Casimir bounds for Mn₁₂ as an elongated pentagonal bipyramid

All 12 sites are Mn³⁺ (s = 2). H = Σ J Sᵢ·Sⱼ over 25 bonds (model values, cm⁻¹):
J = 20 on 1–11, 2–11, 3–11, 4–11, 5–11, 6–12, 7–12, 8–12, 9–12, 10–12
J = 4 on 1–2, 1–5, 1–6, 2–3, 2–7, 3–4, 3–8, 4–5, 4–9, 5–10, 6–7, 6–10, 7–8, 8–9, 9–10
Bound E₀, the lowest of its 2.4×10⁸ energies, by splitting H into solvable pieces.

Bounds are rounded outwards (lower ones down, upper ones up). Gaps, the slack and its shares come from the printed numbers.

If H is a sum of pieces, E₀ is at least the sum of their lowest eigenvalues. S(A) sums the spins on the sites A, so S(A)² = Σ s(s+1) + 2Σ Sᵢ·Sⱼ. Two such spins of sizes a and b, coupled to c (written a ⊗ b → c), have S(A)·S(B) = [c(c+1) − a(a+1) − b(b+1)]/2. Images are under the 20 symmetries generated by (1 2)(3 5)(6 7)(8 10), (1 5 4 3 2)(6 10 9 8 7) and (1 6)(2 7)(3 8)(4 9)(5 10)(11 12).

Minimizing each bond, E₀ ≥ −15×4×2×(2 + 1) − 10×20×2×(2 + 1) = −1560. That would need S₁₁·S(1…5) = −5×6 = −30, below its minimum −22.

A star is a site with some of its neighbours. A linear program shares the couplings among stars:
  18 S₁₁·S(1…5) ≥ −18×2×(10 + 1) = −396; likewise S₁₂·S(6…10)
  2 S₁·S(2,5,6,11) ≥ −2×2×(8 + 1) = −36 [10 images]
Pairs in several pieces get their full J: 2×2 = 4 on 1–2, 1–6; 18 + 2 = 20 on 1–11 (and pairs equivalent by symmetry). So E₀ ≥ −2×396 − 10×36 = −1152. No weights do better: ⟨Sᵢ·Sⱼ⟩ = −4 on 1–2; −5.6 on 1–6; −4.4 on 1–11 (and images) obeys all such inequalities at this energy. But it makes S(1,2,11)² = 18 + 2×(−4 − 2×4.4) = −7.6, below its minimum 0.

Adding triangles:
  10 S₁₁·S(1…5) ≥ −10×2×(10 + 1) = −220; likewise S₁₂·S(6…10)
  2 S₁·S(6,11) ≥ −2×2×(4 + 1) = −20 [10 images]
  2 S(1,2,11)² ≥ 0 [10 images]
Pairs in several pieces get their full J: 2×2 = 4 on 1–6; 10 + 2×4 + 2 = 20 on 1–11 (and pairs equivalent by symmetry). Subtract the squares' s(s+1) terms, 60×6 = 360. So E₀ ≥ −2×220 − 10×20 − 360 = −1000. Bicliques such as S(1,3)·S(2,11) gain nothing.

S(A)², S(B)² and S(A)·S(B) commute, so mixed pieces are solvable too, bonded or not:
  18 S₁₁·S(1…5) + 1.8 S(1…5)² is least at 2 ⊗ 10 → 8: 18×(−22) + 1.8×110 = −198 [2 images]
  −1.2 S(1,2)·S(3,4) + 0.4 S(1,2)² + 0.4 S(3,4)² is least at 4 ⊗ 4 → 8: −1.2×16 + 0.4×20 + 0.4×20 = −3.2 [10 images]
  2 S₁·S(6,11) ≥ −2×2×(4 + 1) = −20 [10 images]
Pairs in several pieces get their full J: 3.6 + 2×0.8 − 1.2 = 4 on 1–2; 3.6 − 3×1.2 = 0 on 1–3; 2×2 = 4 on 1–6; 18 + 2 = 20 on 1–11 (and pairs equivalent by symmetry). Subtract the squares' s(s+1) terms, 34×6 = 204. So E₀ ≥ −2×198 − 10×3.2 − 10×20 − 204 = −832.

Any state's mean energy bounds E₀ from above. A collinear state with 6…11 down frustrates 1–2, 1–5, 2–3, 3–4, 4–5, 6–7, 6–10, 7–8, 8–9, 9–10 and gives −10×80 − 5×16 + 10×16 = −720. In a coupled state Sᵢ acts as gᵢS(A) (projection theorem), with g = 1 at first. Joining A to B adds the energy K times the product S(A)·S(B), where K = Σ J gᵢgⱼ over the bonds between them:
  Align S(1…5) to 10: g = 1/5, inner bonds 5×4×4 = 80.
  Align S(6…10) to 10: g = 1/5, inner bonds 5×4×4 = 80.
  S(1…5) with S₁₁, 10 ⊗ 2 → 8: product (72 − 110 − 6)/2 = −22, K = 5×20×(1/5) = 20, energy −440; g scales by (110 − 22)/72 = 11/9 and −2/9.
  S(1…5,11) with S₁₂, 8 ⊗ 2 → 10: product (110 − 72 − 6)/2 = 16, K = 0, energy 0; g scales by (72 + 16)/110 = 4/5 and 1/5.
  S(1…5,11,12) with S(6…10), 10 ⊗ 10 → 0: product (0 − 110 − 110)/2 = −110, K = 5×4×(44/225)×(1/5) + 5×20×(1/5)×(1/5) = 1076/225, energy −23672/45.
So E₀ ≤ 2×80 − 440 − 23672/45 = −36272/45, with S = 0.

method | certified E₀ | relative gap to −811.86
25 bonds | ≥ −1560.00 | 92%
+ 162 stars | ≥ −1152.00 | 42%
+ 10 triangles | ≥ −1000.00 | 23%
+ 15 bicliques | ≥ −1000.00 | 23%
22 pieces as above | ≥ −832.00 | 2.5%
SDP, ⟨O†O⟩ ≥ 0 for O linear in the spins (8 moments, <0.1 s) | ≥ −1080.01 | 33%
SDP, O quadratic (155 moments, 0.1 s) | ≥ −812.83 | 0.12%
collinear | ≤ −720.00 | 11%
coupled | ≤ −806.04 | 0.72%
matrix-product state (80 multiplets kept, S = 0, 2 s) | ≤ −811.86 | 0

Uncertified ⟨Sᵢ·Sⱼ⟩, averaged over images, in the matrix-product state (coupled state in brackets): 3.83 (4.00) on 1–2, −4.80 (−4.30) on 1–6, −4.35 (−4.40) on 1–11. The last split's slack, −811.86 + 832 = 20.14, divides among its pieces by how far their means in that state (from unrounded correlations) exceed their minima:
piece | mean | minimum | share with images
2 S₁·S(6,11) | −18.28 | −20 | 85%
−1.2 S(1,2)·S(3,4) + 0.4 S(1,2)² + 0.4 S(3,4)² | −2.91 | −3.2 | 14%
18 S₁₁·S(1…5) + 1.8 S(1…5)² | −197.96 | −198 | <0.5%
Rounding makes the shares total 99%.